Lower bounds from spin-reflection positivity for o-divinylbenzene in the Pariser–Parr–Pople model

The molecule is C₁₀H₁₀, with the SMILES C=Cc1ccccc1C=C. Its 10 carbons, numbered in that order, have one π orbital each, and the 10 bonds are 1–2–…–10 and 3–8. The Hamiltonian is H = −t Σ hᵢⱼ + U Σ nᵢ↑nᵢ↓ + Σ Vᵢⱼ(nᵢ − 1)(nⱼ − 1), where hᵢⱼ = Σσ (c†ᵢσ cⱼσ + h.c.) hops along a bond. Here t = 2.4 eV and U = 11.13 eV. The geometry is idealized as flat, with bonds of 1.4 Å, regular rings, radial bonds from the rings and 120° angles in the chains; 1–2–3–8 and 3–8–9–10 are trans. The last sum has each pair of atoms once. At r Å apart, Vᵢⱼ is the Mataga–Nishimoto form U/(1 + Ur/14.4) rounded to 0.01 eV, which at the shortest distances gives 5.35 eV at 1.40 Å, 3.87 eV at 2.425 Å and 3.52 eV at 2.80 Å.

E(M) is the lowest energy of this finite lattice model with 10 π electrons and Sᶻ = M, that is, with total spin at least M. We certify these energies and the spin gap.

Bounds are rounded outwards (lower ones down, upper ones up), unless marked ≈. Differences and percentages come from the printed numbers, and errors marked < are rounded up.

Atoms 1, 3, 5, 7 and 9 form one sublattice, against five in the other, and we start from half the difference, M = 0. Exchange particles and holes for the down spins, with a sign on one sublattice. A state becomes a 252×252 matrix W, indexed by the occupations a of five up electrons and b of five down holes. H acts as L(W) = TW + WT + D∘W, where T is the spinless hopping, ∘ multiplies entries, and D(a, b) = ½Σᵢⱼ Vᵢⱼ(aᵢ − bᵢ)(aⱼ − bⱼ) with Vᵢᵢ = 11.13 eV. Moving one electron from atom 1 to 2 costs D = 11.13 − 5.35 = 5.78 eV. The matrix V has no eigenvalue below 4.49 eV, so the cross term −a·Vb is minus a Gram matrix.

Replacing a Hermitian W by |W| can't raise that term and changes no other, so some lowest state has W₀ ⪰ 0 (Lieb). If W ≻ 0 and L(W) ⪰ eW, then E(0) tr(W₀W) = tr(W₀L(W)) ≥ e tr(W₀W). This matrix form of Barta's bound needs only 252×252 factorizations for 63,504 amplitudes. The Hückel levels are ±5.393, ±3.394 (twice), ±1.925 and ±1.332 eV. W = 1 has L(W) = 2T, so the lowest five give e ≈ 2×(−15.438) = −30.876 eV. The best determinant found gives −16.31762 eV and a converged Lanczos vector −18.76688 eV. Errors below are measured from the latter, as shares of the correlation energy between the two, 2.44926 eV.

The matrix exp(−βT) is a projected spin-density-wave state, and multiplying its entries by exp(−gD), a Jastrow factor, keeps it positive (β and g are in 1/eV). With tr W² = 1 and δ = 10⁻⁷ added to the diagonal, the largest e and the Rayleigh quotient bracket E(0) (a dash is below −100):

β | g = 0 | g = 0.02 | g = 0.05 | g = 0.07 | g = 0.1
0.15 | [−22.4, −13.3] | [−23.0, −12.5] | [−23.8, −11.2] | [−24.4, −10.3] | [−25.1, −9.0]
0.3 | [−64, −16.9] | [−25.2, −16.8] | [−20.6, −16.2] | [−21.2, −15.6] | [−22.1, −14.4]
0.4 | [–, −17.2] | [−55, −17.6] | [−19.9, −17.6] | [−20.1, −17.3] | [−21.0, −16.3]
0.7 | [–, −16.5] | [–, −17.5] | [−38, −18.39] | [−24.7, −18.57] | [−23.1, −18.32]
1.5 | [–, −15.8] | [–, −16.9] | [−70, −18.05] | [−54, −18.42] | [−42, −18.46]
3 | [–, −15.7] | [–, −16.8] | [–, −18.00] | [–, −18.38] | [–, −18.44]

The best lower bound here, at β = 0.4 and g = 0.05, errs by 46%, and the best upper bound, at β = 0.7 and g = 0.07, by 8.0%. Lanczos vectors grown from W = 1 needn't be positive, so δ is tuned for their lower bounds.

steps | least eigenvalue of W | δ | E(0) ≥ | error | E(0) ≤ | error
4 | −0.04 | 0.1 | −23.02 | 174% | −15.330 | 140%
8 | −0.008 | 0.1 | −21.32 | 104% | −18.554 | 8.7%
12 | −0.001 | 0.01 | −21.45 | 110% | −18.7607 | 0.25%
16 | −10⁻⁴ | 0.001 | −19.37 | 25% | −18.76670 | 0.0073%
24 | 6×10⁻⁶ | 10⁻⁴ | −18.813 | 1.9% | −18.76688 | <0.0005%

After 67 Lanczos steps, W's eigenvalues begin 0.867, 0.267, 0.230, 0.187 and 0.118. With δ = 10⁻⁹ it proves −18.76689 ≤ E(0) ≤ −18.76688 eV, in 0.4 s. Other sectors go the same way.

M | size of W | free electrons | E(M) ≥ | E(M) ≤ | E(M) − E(M − 1)
0 | 252 | −30.876 | −18.7669 | −18.7668 | –
1 | 210 | −28.212 | −16.9673 | −16.9672 | [1.7995, 1.7997]
2 | 120 | −24.362 | −14.4886 | −14.4885 | [2.4786, 2.4788]
3 | 45 | −17.574 | −10.6333 | −10.6332 | [3.8552, 3.8554]
4 | 10 | −10.786 | −6.3107 | −6.3106 | [4.3225, 4.3227]
5 | 1 | 0.000 | 0.0000 | 0.0000 | [6.3106, 6.3107]

So the ground state is a singlet, and the lowest state of higher spin is 1.7995 to 1.7997 eV above it, against 2.664 eV for free electrons.